A band-filling lower bound for the attractive Hubbard model on the face-centred cubic lattice at n = 3/2

Spin-½ electrons move on an infinite three-dimensional lattice. The bond vectors, in the lattice basis, are (1,0,0), (0,1,0), (0,0,1), (1,0,−1), (1,−1,0), (0,1,−1). Each site has twelve bonds.

  H = −Σ_bonds t T_ij + Σ_sites U d_i,

with T_ij = Σ_σ (c†_iσ c_jσ + h.c.), n_i = n_i↑ + n_i↓ and d_i = n_i↑ n_i↓. Here t = 1 and U = −4. There are n = 3/2 electrons per site, and e is the ground-state energy per site. How well does Pauli's principle for the Hubbard operators bound e?

Bounds are rounded outwards (lower ones down, upper ones up). Gaps and percentages come from the printed numbers.

All sites are equivalent, so a ground state averaged over lattice symmetries and spin rotations has ⟨n_iσ⟩ = 3/4. Split c_σ into ξ_σ = c_σ(1 − n_−σ) and η_σ = c_σ n_−σ. Their mean anticommutators are 1/4 and 3/4, with no cross term. On a site Σ_σ η†η = 2d and ξ†η = 0, so for any μ and λ, H − μN is a quadratic form in (ξ, η). Each level ε of the hopping matrix gives it the block [[ε − μ, ε − λ], [ε − λ, ε − μ − 2]]. Since 0 ≤ A†A ≤ {A, A†} for any sum A of these operators, the matching block of occupations lies between 0 and diag(1/4, 3/4). Its least energy f is the sum of the negative eigenvalues of that diagonal matrix times the form's block. They solve E² − τE + D = 0, with τ the product's trace and D its determinant. With both spins,
  e ≥ 1.5μ + 2 avg f(ε),
where avg is the mean over the levels.

The band is ε = −2 cos k₁ − 2 cos k₂ − 2 cos k₃ − 2 cos(k₁ − k₃) − 2 cos(k₁ − k₂) − 2 cos(k₂ − k₃). Let w sum the products of t over the walks of j steps from the origin to each site. By j:
    1: 1 on (−1,0,0), (−1,0,1), (−1,1,0), (0,−1,0), (0,−1,1), (0,0,−1), (0,0,1), (0,1,−1), (0,1,0), (1,−1,0), (1,0,−1), (1,0,0). Σw² = 12.
    2: 12 on (0,0,0); 4 on 18 sites; 2 on 24 sites; 1 on 12 sites. Σw² = 540.
    3: 48 on (0,0,0); 45 on 12 sites; 24 on 6 sites; 18 on 24 sites; 12 on 12 sites; 9 on 24 sites; 6 on 8 sites; 3 on 48 sites; 1 on 12 sites. Σw² = 42240.
    4: 540 on (0,0,0); 360 on 12 sites; 288 on 6 sites; 204 on 24 sites; 148 on 12 sites; 96 on 24 sites; 72 on 8 sites; 52 on 48 sites; 36 on 6 sites; 24 on 36 sites; 16 on 24 sites; 12 on 24 sites; 6 on 24 sites; 4 on 48 sites; 1 on 12 sites. Σw² = 4038300.
    5: 4320 on (0,0,0); 3520 on 12 sites; 2640 on 6 sites; 2080 on 24 sites; 1600 on 12 sites; 1240 on 24 sites; 960 on 8 sites; 710 on 48 sites; 480 on 6 sites; 405 on 12 sites; 370 on 24 sites; 280 on 24 sites; 220 on 24 sites; 160 on 24 sites; 115 on 48 sites; 100 on 24 sites; 50 on 48 sites; 40 on 12 sites; 30 on 24 sites; 25 on 24 sites; 20 on 24 sites; 10 on 48 sites; 5 on 48 sites; 1 on 12 sites. Σw² = 423550512.
The moment M_j = avg ε^j is (−1)^j w at the start, and M_2j = Σw². These and longer walks give M_1 = 0, M_2 = 12, M_3 = −48, M_4 = 540, M_5 = −4320, M_6 = 42240, M_7 = −403200 and M_8 = 4038300.

A site's |t| add up to 12, so x = ε/12 lies in [−1, 1], and any polynomial p(x) ≤ f there gives a bound. It suffices that p ≤ 0, p ≤ τ and p² − τp + D ≥ 0, which exact root isolation confirms. The mean of x^j is M_j/12^j.
  μ = 0.6, λ = 1.5: τ = ε − 2.1, D = −0.0375ε − 0.129375, p = −8.75x² + 8.953x − 2.379, and 0.9 + 2(−2.379 − 8.75 × 1/12) gives e ≥ −5.3164.
  μ = 1.3, λ = 2: τ = ε − 2.8, D = −0.1125ε + 0.054375, p = −13.951x⁴ − 17.985x³ − 5.787x² + 12.006x − 2.801, and 1.95 + 2(−2.801 − 5.787 × 1/12 − 17.985 × (−1/36) − 13.951 × 5/192) gives e ≥ −4.3440.
  μ = 1.4, λ = 2.2: τ = ε − 2.9, D = −0.075ε − 0.015, p = −17.257x⁶ − 40.843x⁵ − 34.956x⁴ − 13.087x³ − 2.101x² + 11.858x − 2.912, and 2.1 + 2(−2.912 − 2.101 × 1/12 − 13.087 × (−1/36) − 34.956 × 5/192 − 40.843 × (−5/288) − 17.257 × 55/3888) gives e ≥ −4.2379.
For the last, with each entry rounded from its exact value:
ε | τ | D | roots | f | p
−12 | −14.900 | 0.885 | −14.840, −0.060 | −14.900 | −15.154
−9 | −11.900 | 0.660 | −11.844, −0.056 | −11.900 | −11.906
−6 | −8.900 | 0.435 | −8.851, −0.049 | −8.900 | −8.908
−3 | −5.900 | 0.210 | −5.864, −0.036 | −5.900 | −5.904
0 | −2.900 | −0.015 | −2.905, 0.005 | −2.905 | −2.912
3 | 0.100 | −0.240 | −0.442, 0.542 | −0.442 | −0.464
6 | 3.100 | −0.465 | −0.143, 3.243 | −0.143 | −2.875
9 | 6.100 | −0.690 | −0.111, 6.211 | −0.111 | −24.545
12 | 9.100 | −0.915 | −0.099, 9.199 | −0.099 | −99.298

Upper bounds come from trial states. Uncorrelated sites, filled at random so as to minimize just the on-site terms, have energy −3. A BCS state (on-site pair amplitudes up to 0.26) gives e ≤ −4.0314. Separate rods holding 13/24 of the bonds, in matrix-product states of bond dimension 50, give e ≤ −3.6449. A gap is the distance from a lower bound to −4.0314, relative to the energy −3 + 4.0314 = 1.0314 gained over the uncorrelated sites.

Higher degrees use longer walks:
highest degree allowed | μ | λ | lower bound | gap | seconds
2 | 0.6 | 1.5 | −5.3164 | 125% | 0.2
4 | 1.3 | 2 | −4.3440 | 30% | 0.2
6 | 1.4 | 2.2 | −4.2379 | 20% | 0.2
8 | 1.43 | 2.35 | −4.2314 | 19% | 0.3
12 | 1.39 | 2.29 | −4.2239 | 19% | 0.7
16 | 1.31 | 2.17 | −4.2129 | 18% | 0.9
24 | 1.29 | 2.17 | −4.2060 | 17% | 1

Bounding the two parts of H separately gives −1.7291 for the free band (at degree 24) and −3 for the on-site term, or −4.7291 together, a gap of 68%. The table's last row closes 75% of that. With λ = μ, so that no multiple of ξ†η = 0 is added to H − μ Σ c†c, degree 24 gives −4.3719 in place of −4.2060.

Anderson's bound instead spreads one cell of H − μN over equivalent terms of an operator h on the sites 011 012 021 101 110 111, numbered from 1, and takes its lowest level over all particle numbers. Sites are named by position, so 100 is the site at (1,0,0). The best weights, at μ = 1.36, round to
  h = −4.06(T_12 + T_13 + T_14 + T_15 + T_26 + T_36 + T_46 + T_56)/8 − 1.05 T_16 − 0.89(T_23 + T_45)/2 − 2.69(d_1 + d_6)/2 − 1.31(d_2 + d_3 + d_4 + d_5)/4 − 0.4(n_1 + n_6)/2 − 0.96(n_2 + n_3 + n_4 + n_5)/4.
With 0, 1, 2, … electrons the lowest levels are about 0.00, −2.43, −5.18, −5.89, −6.695, −6.60, −6.717, −6.62, −6.730, −6.62, −6.732, −6.60, −6.720. The proved minimum gives e ≥ −6.7316 + 1.36 × 1.5 = −4.6916. A separate certificate, not shown, has less rounded coefficients, and its own minimum over all particle numbers gives −4.6905.
Below, n varies, and new upper bounds are from mean-field states.
n | separate parts | degree 24 | cluster | upper bound
1 | −4.6535 | −3.9357 | −5.3044 | −3.6783
5/4 | −4.8051 | −4.1432 | −5.0241 | −3.9105
3/2 | −4.7291 | −4.2060 | −4.6905 | −4.0314
7/4 | −4.4488 | −4.1513 | −4.3480 | −4.0560
The cluster never beats the degree-24 bound here.

Result: −4.2060 ≤ e ≤ −4.0314, a gap of 17%. The lower bound comes from band filling at degree 24, by a separate certificate that is not shown.